Two unequal rooms joined by two doors

The hard box 0 < x < 23, 0 < y < 12 has a thin hard wall at x = 13, open for 0 < y < 3 and 9 < y < 12. Bound the lowest levels of the continuum −∇².

Bounds, including those on the lowest level's shift, are rounded outwards (lower ones down, upper ones up). Gaps, percentages and the shift come from the printed numbers.

Without the wall, the first levels are 673π²/76176 = 0.08720 and 1105π²/76176 = 0.1432. With the doors shut, the first is 313π²/24336 = 0.12693895. At energy E, the mode sin qy with q = mπ/12 has κ = √(q² − E), and with unit value at the wall and zero at both ends, its slope drops there by D = κ(coth 13κ + coth 10κ).

Weinstein's method lowers the levels by relaxing ψ = 0 on the wall to the single condition ∫gψ dy = 0. Take g = 2 on (3, 3.25), 1 on (3.25, 8.75) and 2 on (8.75, 9), so that G = ∫g sin qy dy = [2 cos(3q) − cos(13q/4) + cos(35q/4) − 2 cos(9q)]/q. At E = 0.126:

m | κ | D | G | G²/D ≤
1 | 0.2397104i | −9.711 | 5.767 | −3.424
3 | 0.7006 | 1.401 | −1.484 | 1.572
5 | 1.260 | 2.520 | −1.485 | 0.876
7 | 1.798 | 3.596 | 0.510 | 0.073
9 | 2.3293 | 4.659 | 1.035 | 0.230
11 | 2.858 | 5.716 | −0.289 | 0.015
13 | 3.385 | 6.770 | −0.869 | 0.112
15 | 3.911 | 7.822 | 0.221 | 0.007
17 | 4.4364 | 8.873 | 0.780 | 0.069
19 | 4.9615 | 9.923 | −0.208 | 0.005

The modes that the table skips have G = 0. The later terms add at most 0.220, for a total of at most −0.245. A negative total means that the constraint removes the one level below E, so λ₁ ≥ 0.126. From above, let ψ solve −∇²ψ = Eψ in each room. Across the doors it is piecewise linear, with 0 at the ends and 1 at 1.5, 1 at 2.5, 1 at 9.5 and 1 at 10.5. Its transform is F = [2/3 sin(3q/2) + 2 sin(5q/2) − 2 sin(3q) − 2 sin(9q) + 2 sin(19q/2) + 2/3 sin(21q/2)]/q². At E = 0.1262:

m | κ | D | F | F²D ≤
1 | 0.2401272i | −12.304 | 1.7051 | −35.77
3 | 0.7005 | 1.401 | 3.403 | 16.23
5 | 1.260 | 2.520 | 2.065 | 10.75
7 | 1.798 | 3.596 | −0.187 | 0.13
9 | 2.3293 | 4.659 | −0.877 | 3.59
11 | 2.858 | 5.716 | −0.107 | 0.07
13 | 3.385 | 6.770 | 0.412 | 1.15
15 | 3.911 | 7.822 | 0.051 | 0.03
17 | 4.4364 | 8.873 | −0.317 | 0.90
19 | 4.9615 | 9.923 | −0.086 | 0.08

The modes that the table skips have F = 0. The later terms add at most 2.09, for a total of at most −0.75. This has the sign of ∫|∇ψ|² − Eψ², so λ₁ ≤ 0.1262. With several functions of each kind the sums become matrices, whose negative eigenvalues count the levels. The first row below starts afresh, with a constant g on each piece of wall and a single hat function in each door, and later rows subdivide these, most finely near the wall's tips.

functions g, ψ | λ₁ | λ₂ | λ₃ | λ₄ | λ₁'s gap/shift | time
1, 2 | 0.12595 to 0.12641 | 0.1651 to 0.1661 | 0.2928 to 0.2998 | 0.297 to 0.331 | 55% | 0.1 s
6, 6 | 0.126069 to 0.126145 | 0.1653 to 0.1656 | 0.2983 to 0.2987 | 0.3287 to 0.3294 | 9.1% | 0.2 s
12, 14 | 0.126092 to 0.126112 | 0.1654 to 0.1655 | 0.2984 to 0.2985 | 0.3290 to 0.3293 | 2.4% | 0.2 s
24, 30 | 0.1261006 to 0.1261023 | 0.1654 to 0.1655 | 0.2984 to 0.2985 | 0.3291 to 0.3292 | 0.20% | 0.4 s

The shift of λ₁ from the shut room is 0.0008366 to 0.0008384, and the table divides by the first. That is 2.1% of what removing the wall would give, with 50% of it open.